A one-dimensional cluster ABC with contact forces

The real line holds one particle A of mass 1, one particle B of mass 4 and one particle C of mass 1. H = Σpᵢ²/2mᵢ + Σgᵢⱼδ(xᵢ − xⱼ) over three pairs (ħ = 1), where g(AB) = −1, g(AC) = −2 and g(BC) = −3. Is ABC stable, and where is the bottom E of its spectrum?

Decimal bounds, including those on the margin of stability, are rounded outwards (lower ones down, upper ones up). Percentages come from the printed bounds.

A pair of reduced mass μ has the cusp exp(−κ|x|), with κ = −μg: κ(AB) = 1 × 4/5 = 4/5, κ(AC) = 2 × 1/2 = 1 and κ(BC) = 3 × 4/5 = 12/5. So AB is bound at −½ × 4/5 × 1 = −2/5, AC is bound at −½ × 1 × 2 = −1 and BC is bound at −½ × 12/5 × 3 = −18/5.

Hall–Post: the internal kinetic energy is the sum of the pairs' relative ones with weights (mᵢ + mⱼ)/6, and each weight divides that pair's energy. That gives E ≥ −(2/5)/(5/6) − 1/(1/3) − (18/5)/(5/6) = −39/5 = −7.8000.

Barta: E is at least the least Hψ/ψ of any positive ψ. The product ψ of the three cusps cancels every δ, and decays in each gap at the rate a = Σκ of the pairs spanning it. With vᵢ = −∂ᵢ ln ψ/mᵢ, the three orderings up to reflection have
ordering | a | v | Hψ/ψ = −Σ½mv² | probability
ABC | 9/5, 17/5 | −9/5, −2/5, 17/5 | −81/50 − 8/25 − 289/50 = −193/25 | 8/21
ACB | 9/5, 16/5 | −9/5, −7/5, 4/5 | −81/50 − 49/50 − 32/25 = −97/25 | 17/42
BAC | 16/5, 17/5 | −4/5, −1/5, 17/5 | −32/25 − 1/50 − 289/50 = −177/25 | 3/14
The least value, in ABC, proves E ≥ −193/25 = −7.7200. The probabilities go as 1/Πa, and averaging gives E ≤ −211/35 ≤ −6.0285.

The v need not be a gradient. Squaring ∂ᵢ + mᵢvᵢ proves E ≥ −max Σ½mv² whenever the separation speeds of two neighbours, before and after their exchange, add up to at least −2g: 2 for AB, 4 for AC and 6 for BC. The optimum rounds to this, with v reversed and negated in mirror images.
ordering | v | Σ½mv²
ABC | −1.7, −0.33, 3.01 | 6.19285
ACB | −2.36, −1.66, 1 | 6.1626
BAC | −0.76, −0.13, 3.17 | 6.1881
In ABC, for instance, AB has 1.37 + 0.63 = 2 with BAC and BC has 3.34 + 2.66 = 6 with ACB. Hence E ≥ −6.19285.

For an upper bound, let the rate in a gap depend freely on the two groups that it separates: a = 1.9 for A–BC, 3.5 for B–AC and 3.2 for C–AB.
ordering | probability | v | Σ½mv² | contacts Σga
ABC | 0.4070 | −1.9, −0.325, 3.2 | 7.136 | −1.9 − 9.6 = −11.5
ACB | 0.3721 | −1.9, −1.6, 0.875 | 4.616 | −3.8 − 10.5 = −14.3
BAC | 0.2209 | −0.875, 0.3, 3.2 | 6.696 | −3.5 − 6.4 = −9.9
The unrounded entries give E ≤ −6.0870, and sums of 3, 8 and 24 such functions give −6.1044, −6.1192 and −6.1218 (0.31 s).

Against E ≤ −6.1218, relative gaps are 27% for Hall–Post, 26% for Barta and 0.98% for the unrounded v, whose bound is −6.1819 (6 ms). Uncertified, the optimum's multipliers (and the trial state) give probability 0.433 (0.416) to ABC, 0.325 (0.356) to ACB and 0.242 (0.228) to BAC, while ⟨δ⟩ is 1.47 (1.53) for AB, 1.53 (1.48) for AC and 2.61 (2.59) for BC.

Thresholds are −18/5 for A + BC, −1 for B + AC and −2/5 for C + AB. So ABC is stable, by at least 2.5218 and at most 2.5819, against A + BC.